The spin of six strongly repelling electrons on a seven-site cluster with 10 bonds

The seven sites have one orbital each, and the 10 bonds are 1–2–3–4–5–6, 1–3, 2–7, 3–5, 3–6 and 5–7. The Hamiltonian is H = −t Σ hᵢⱼ + U Σ nᵢ↑nᵢ↓, where hᵢⱼ = Σσ (c†ᵢσ cⱼσ + h.c.) hops along a bond. Here t = −1, so energies are in units of |t|.

This finite Hubbard model holds six electrons, and E(S) is its lowest energy with total spin S. Which spin does the ground state have at large U, and from which U on can that be proved?

Each U that suffices for the proof is rounded up, as are bounds marked ≤, and any U up to which a trial state wins is rounded down. Ratios and percentages come from the printed numbers.

The one-electron levels are −2, −1.78948, −1.09027, 0, 0.55254, 1.17837 and 3.14884. The fully polarized state fills the lowest six, for an energy of −3.1488 at any U. There is one hole, and the product of the matrix elements −t is positive around every loop, so Nagaoka's theorem puts that state among the lowest at U = ∞. Let T be the hopping, P project on states with no doubly occupied site, and Q = 1 − P. At U = ∞ only PTP is left.

S | multiplets in P | in Q | lowest of T | lowest of PTP
0 | 35 | 455 | −9.7595 | −3.0319
1 | 63 | 525 | −8.6692 | −3.0613
2 | 35 | 105 | −6.3272 | −3.1045
3 | 7 | 0 | −3.1488 | −3.1488

The septet wins at U = ∞, and since that state feels no repulsion, its energy E* ≈ −3.1488 is an upper bound at every U. For another spin, let γ be the height of PTP above E*, and κ the depth of T below E*, so that Q(H − E*)Q ≥ U − κ. With B = QTP, the Schur complement shows that this spin lies above E* once U > κ + ‖B(PTP − E*)⁻¹B†‖, and more crudely once U > κ + ‖B‖²/γ. For S = 2 the crude value is about 3.1784 + 14.67/0.0443. Keeping all of QHQ gives the exact U at which the spin passes E*. Each value is rounded up and verified (0.3 s in all), and covers every larger U.

S | κ | γ | ‖B‖² | U that suffices: crude | with the resolvent | with all of QHQ
0 | 6.6107 | 0.1169 | 21.52 | 191 | 84.8 | 77.2
1 | 5.5204 | 0.0875 | 21.02 | 246 | 87.4 | 80.9
2 | 3.1784 | 0.0443 | 14.67 | 335 | 91.8 | 87.5

So the ground state is a septet for every U ≥ 87.5. The crude test asks for 3.8 times that, and the resolvent for 1.05 times. Trial states show where full polarization fails. Moving the top electron to the lowest orbital with its spin reversed gains 3.1784, and costs U times the double occupancy Σ⟨nᵢ↑⟩⟨nᵢ↓⟩ = 0.543×0.250 + 0.693×0.250 + 0.618×0.250 + 0.913×0.250 ≈ 0.692. A Gutzwiller factor g on the doubly occupied amplitudes trades one for the other.

g | ⟨T⟩ − E* ≤ | double occupancy ≤ | beats E* for U <
1 | −3.1783 | 0.69162 | 4.59
0.7 | −3.0069 | 0.52357 | 5.74
0.5 | −2.5380 | 0.35926 | 7.06
0.3 | −1.5486 | 0.16795 | 9.22
0.2 | −0.8306 | 0.08233 | 10.08
0.1 | −0.0115 | 0.02194 | 0.52
0.05 | 0.4092 | 0.00558 | never

The best state with one reversed spin beats E* up to U = 87.4. The threshold for full polarization therefore lies between 87.4 and 87.5. The table's best Gutzwiller state gets to 12% of the latter. Uncertified values of E(S) − E*, for the spins that depend on U, are:

U | S = 0 | S = 1 | S = 2
2 | −4.228 | −3.613 | −2.008
5 | −2.193 | −1.946 | −1.037
10 | −0.975 | −0.886 | −0.460
20 | −0.361 | −0.343 | −0.169
50 | −0.065 | −0.058 | −0.035
100 | 0.027 | 0.017 | 0.006
200 | 0.072 | 0.053 | 0.025

Other electron numbers N < 7 go the same way.

N | E* | other S | κ | γ | ‖B‖² | U with the resolvent | with all of QHQ
2 | −3.7895 (S = 1) | 0 | 0.2105 | 0.3780 | 13.89 | 5.15 | 1.15
3 | −4.8798 (S = 3/2) | 1/2 | 0.9097 | 0.1899 | 14.89 | 14 | 9.94
4 | −4.9402 (S = 1) | 0 | 2.6388 | 0.2133 | 20.47 | 30.5 | 25.8
4 | the same | 2 | −0.0605 | 0.0605 | 0.00 | 0 | 0
5 | −4.6515 (S = 3/2) | 1/2 | 4.0177 | 0.0846 | 20.69 | 115 | 109
5 | the same | 5/2 | −0.3243 | 0.3243 | 0.00 | 0 | 0